A particle in an octomino

· · A B C D
· E F · · ·
G H · · · ·

A to H are unit squares. Bound the lowest eigenvalue λ of the continuum −∇² in the lettered region, with ψ = 0 on its walls. Is the five-point finite-difference eigenvalue a bound here?

Bounds are rounded outwards (lower ones down, upper ones up). Gaps and percentages come from the printed bounds.

Enlarging the region lowers λ, so the enclosing 6×3 box gives λ ≥ π²(1/36 + 1/9) ≥ 1.370. Rounding it into a disc of the same area 8 also lowers it (Faber–Krahn), so λ ≥ 2.4048²π/8 ≥ 2.271. Along a wall-to-wall chord of length ℓ, the kinetic energy is at least π²/ℓ² per unit probability. Summed over the axis-parallel chords through a point, 1/ℓ² is 1/16 + 1/4 = 5/16 in A; 1/4 + 1/4 = 1/2 in E, F and H; 1/16 + 1 = 17/16 in B, C and D; 1/4 + 1 = 5/4 in G. So λ ≥ 5π²/16 ≥ 3.084.

The inscribed 4×1 rectangle ABCD gives λ ≤ 17π²/16 ≤ 10.49. A better trial state mixes the normalized ground states of four rectangles, each extended by zero: u₁ on AF (1×2, level 12.34), u₂ on EF (2×1, level 12.34), u₃ on EH (1×2, level 12.34) and u₄ on GH (2×1, level 12.34). Where they overlap, (∫uᵢuⱼ, ∫∇uᵢ·∇uⱼ) is (0.360, 1.78) for u₁u₂, u₂u₃ and u₃u₄. These are rounded to the safe side, and ψ = 3u₁ + 5u₂ + 5u₃ + 3u₄ has ∫ψ² ≥ 107.6 and ∫|∇ψ|² ≤ 1034.92, so λ ≤ 9.619.

Hersch's method gives each shared edge its own number p, and adds p∫ψ² over that edge to the energy on one side and −p∫ψ² on the other, which changes nothing in total. Each square then separates into intervals with these Robin coefficients at their ends (∞ at walls), and λ is at least the lowest square's level. The table gives each interval's two coefficients and its ground state, with rounded constants and coordinates measured within the square, and adds up the exact levels, each rounded down.

square | x ends: ground state | y ends: ground state | level ≥
A | (∞, 1.9): sin(2.27x) | (−0.6, ∞): sin(1.05(1−y)) | 5.14 + 1.10 = 6.24
B | (−1.9, 1.9): exp(−1.9x) | (∞, ∞): sin(πy) | −3.61 + 9.86 = 6.25
C | (−1.9, 2): sinh(1.90(1−x) + 1.8) | (∞, ∞): sin(πy) | −3.61 + 9.86 = 6.25
D | (−2, ∞): sinh(1.92(1−x)) | (∞, ∞): sin(πy) | −3.67 + 9.86 = 6.19
E | (∞, 0): sin(πx/2) | (0.7, ∞): sin(1.92(1−y)) | 2.46 + 3.68 = 6.14
F | (0, ∞): cos(πx/2) | (∞, 0.6): sin(1.88y) | 2.46 + 3.53 = 5.99
G | (∞, −2): sinh(1.92x) | (∞, ∞): sin(πy) | −3.67 + 9.86 = 6.19
H | (2, ∞): sin(2.29(1−x)) | (∞, −0.7): sin(0.921y) | 5.23 + 0.84 = 6.07

Hence λ ≥ 5.99, set by F. Subdividing tightens this. Each row below uses the optimal p on its grid for the lower bound, and Rayleigh–Ritz with piecewise biquadratic functions for the upper one. Graded parts grow as 1:3:5:… from both ends.

parts per side | numbers p | functions | lower | upper | gap/upper | time
1 | 7 | 15 | 6.12 | 8.22 | 26% | 6 ms
2 equal | 46 | 93 | 7.04 | 8.10 | 13% | 10 ms
4 equal | 220 | 441 | 7.54 | 8.02 | 6.0% | 30 ms
8 equal | 952 | 1905 | 7.78 | 7.99 | 2.6% | 90 ms
8 graded | 952 | 1905 | 7.86 | 7.97 | 1.4% | 90 ms
16 graded | 3952 | 7905 | 7.935 | 7.967 | 0.40% | 0.4 s

The certificate's 5.99 closes 60% of the gap between the chords' 3.084 and the upper bound 7.967.

On a box, the five-point Laplacian always underestimates λ. On this region it gives, in floating point:

spacing | inner points | eigenvalue | verdict
1/2 | 15 | 8.154 | too high
1/3 | 46 | 8.313 | too high
1/4 | 93 | 8.270 | too high
1/6 | 235 | 8.180 | too high
1/8 | 441 | 8.124 | too high
1/12 | 1045 | 8.066 | too high
1/16 | 1905 | 8.037 | too high
1/24 | 4393 | 8.009 | too high

So it is not a lower bound here.